Cutting a C₁₄H₁₄ non-Kekulé diradical with one hexagon into fragments: lower bounds in the Hubbard model

The molecule is C₁₄H₁₄, with the SMILES [CH2]C(=C)C(C([CH2])=C)=C1C=CC=CC1=C. Its 14 carbons, numbered in that order, have one π orbital each, and the 14 bonds are 1–2–3, 4–5–6, 8–9–…–14, 2–4, 4–8, 5–7 and 8–13. The Hamiltonian is H = −t Σ hᵢⱼ + U Σ nᵢ↑nᵢ↓, where hᵢⱼ = Σσ (c†ᵢσ cⱼσ + h.c.) hops along a bond. Here t = 1 and U = 4, so energies are in units of t.

We bound E₀, the lowest energy of this finite lattice model with 14 π electrons, using interacting pieces of at most six atoms.

Bounds are rounded outwards (lower ones down, upper ones up), unless marked “about”. Gaps and percentages come from the printed numbers.

From above, the best determinant found, with Sᶻ = 1, gives −6.446 and a matrix-product state of bond dimension 200 gives E₀ ≤ −7.678, with a hopping energy of −12.9. For a lower bound, put xᵢ = nᵢ − 1 and qᵢ = xᵢ²/2. Since Σxᵢ = 0, the on-site terms equal 4Σqᵢ. If H is cut into pieces, E₀ is at least the sum of their lowest eigenvalues, each taken over all electron numbers N and spins S (Anderson's bound).

Start with the hexagons with linking pieces. A linking piece is a bond that those rings miss, with its neighbours if that makes at most six. Each term is shared equally among those of the five pieces that contain it. Like pieces share a row.

piece | how many | N, S | energy ≥
−(h₁₂ + h₂₃) − (1/3)(h₂₄ + h₄₅ + h₄₈) + 4(q₁ + q₃) + (4/3)(q₂ + q₄ + q₅) + 0.8q₈ | 2 | 6, 0 | −2.0661
−(1/3)(h₂₄ + h₄₅ + h₄₈ + h₈,₁₃) − 0.5h₈₉ + (4/3)(q₂ + q₄ + q₅ + q₁₃) + 0.8q₈ + 2q₉ | 1 | 6, 0 | −1.1441
−0.5(h₈₉ + h₁₂,₁₃) − (1/3)h₈,₁₃ − (h₉,₁₀ + h₁₀,₁₁ + h₁₁,₁₂) + 0.8q₈ + 2(q₉ + q₁₂) + 4(q₁₀ + q₁₁) + (4/3)q₁₃ | 1 | 6, 0 | −3.0849
−(1/3)h₈,₁₃ − 0.5h₁₂,₁₃ − h₁₃,₁₄ + 0.8q₈ + 2q₁₂ + (4/3)q₁₃ + 4q₁₄ | 1 | 4, 1 | −1.2917

So E₀ ≥ −2×2.0661 − 1.1441 − 3.0849 − 1.2917 = −9.6529. The pieces' ground states disagree: ⟨h₈,₁₃⟩ is 0.54 in {8, 12, 13, 14} but 1.31 in {8, 9, 10, 11, 12, 13} (the symmetry-averaged trial state has 0.78), and ⟨q₈⟩ is 0.027 in {8, 12, 13, 14} but 0.146 in {8, 9, 10, 11, 12, 13} (the trial state has 0.126). Moving a little of a term to the piece where it contributes the higher energy raises the sum.

The next table tunes the shares, then adds a free-electron piece that spans the whole graph (its minimum is −Σ|one-electron levels|), and then lets overlapping pieces trade terms Sᵢ·Sⱼ, xᵢxⱼ and longer hops that cancel in the sum. A piece that lies inside a larger one is dropped.

pieces | how many | atoms in each | equal | tuned | free piece | trades | gap/hopping energy | seconds
bonds | 14 | 2 | −17.493 | −17.305 | −13.421 | −13.421 | 45% | 1.6
stars (an atom and its neighbours) | 9 | 3–4 | −10.031 | −8.780 | −8.780 | −8.752 | 8.3% | 3.9
connected triples | 19 | 3 | −11.564 | −10.651 | −10.486 | −10.399 | 21% | 6.0
hexagons with linking pieces | 5 | 4–6 | −9.653 | −8.224 | −8.224 | −8.125 | 3.5% | 17
connected sets of four | 28 | 4 | −11.786 | −8.643 | −8.643 | −8.468 | 6.1% | 21
bonds with all their neighbours | 9 | 4–6 | −10.125 | −8.386 | −8.386 | −8.224 | 4.2% | 29

For the hexagons with linking pieces, the three steps remove 72%, 0% and 5% of the equal shares' gap. Without the free piece, the tuned bonds do worse than simply dropping U, which gives about −16.50.

Here is a whole certificate on the hexagons with linking pieces, with the shares from the column “tuned” rounded. Copies are images under the symmetries of H. A piece's slack is its mean in the symmetry-averaged trial state less its bound.

piece | copies | N, S | energy ≥ | slack
−(h₁₂ + h₂₃) − 0.75h₂₄ − 0.15(h₄₅ + h₄₈) + 4(q₁ + q₂ + q₃) + 1.3q₄ | 2 | tie, 5 to 7 electrons | −1.712 | 0.070
−0.1(h₂₄ + h₄₅) − 0.7h₄₈ − 0.6h₈₉ − 0.5h₈,₁₃ + 1.4q₄ + 4.15q₈ + 0.45q₉ + 0.1q₁₃ | 1 | tie, 5 to 7 electrons | −1.196 | 0.238
−0.4(h₈₉ + h₁₂,₁₃) + 0.05h₈,₁₃ − (h₉,₁₀ + h₁₀,₁₁ + h₁₁,₁₂) − 0.05q₈ + 3.55q₉ + 4(q₁₀ + q₁₁) + 3.85q₁₂ − 0.15q₁₃ | 1 | 6, 0 | −2.301 | 0.080
−0.55h₈,₁₃ − 0.6h₁₂,₁₃ − h₁₃,₁₄ − 0.1q₈ + 0.15q₁₂ + 4.05q₁₃ + 4q₁₄ | 1 | 3, 1/2 or 5, 1/2 | −1.321 | 0.105

So E₀ ≥ −2×1.712 − 1.196 − 2.301 − 1.321 = −8.242. The slacks of all copies add up to 0.563, which is this certificate's gap up to rounding, and 42% of that lies in the piece on {2, 4, 5, 8, 9, 13}. The best entry in the table of all the cuts gives −8.125 ≤ E₀ ≤ −7.678.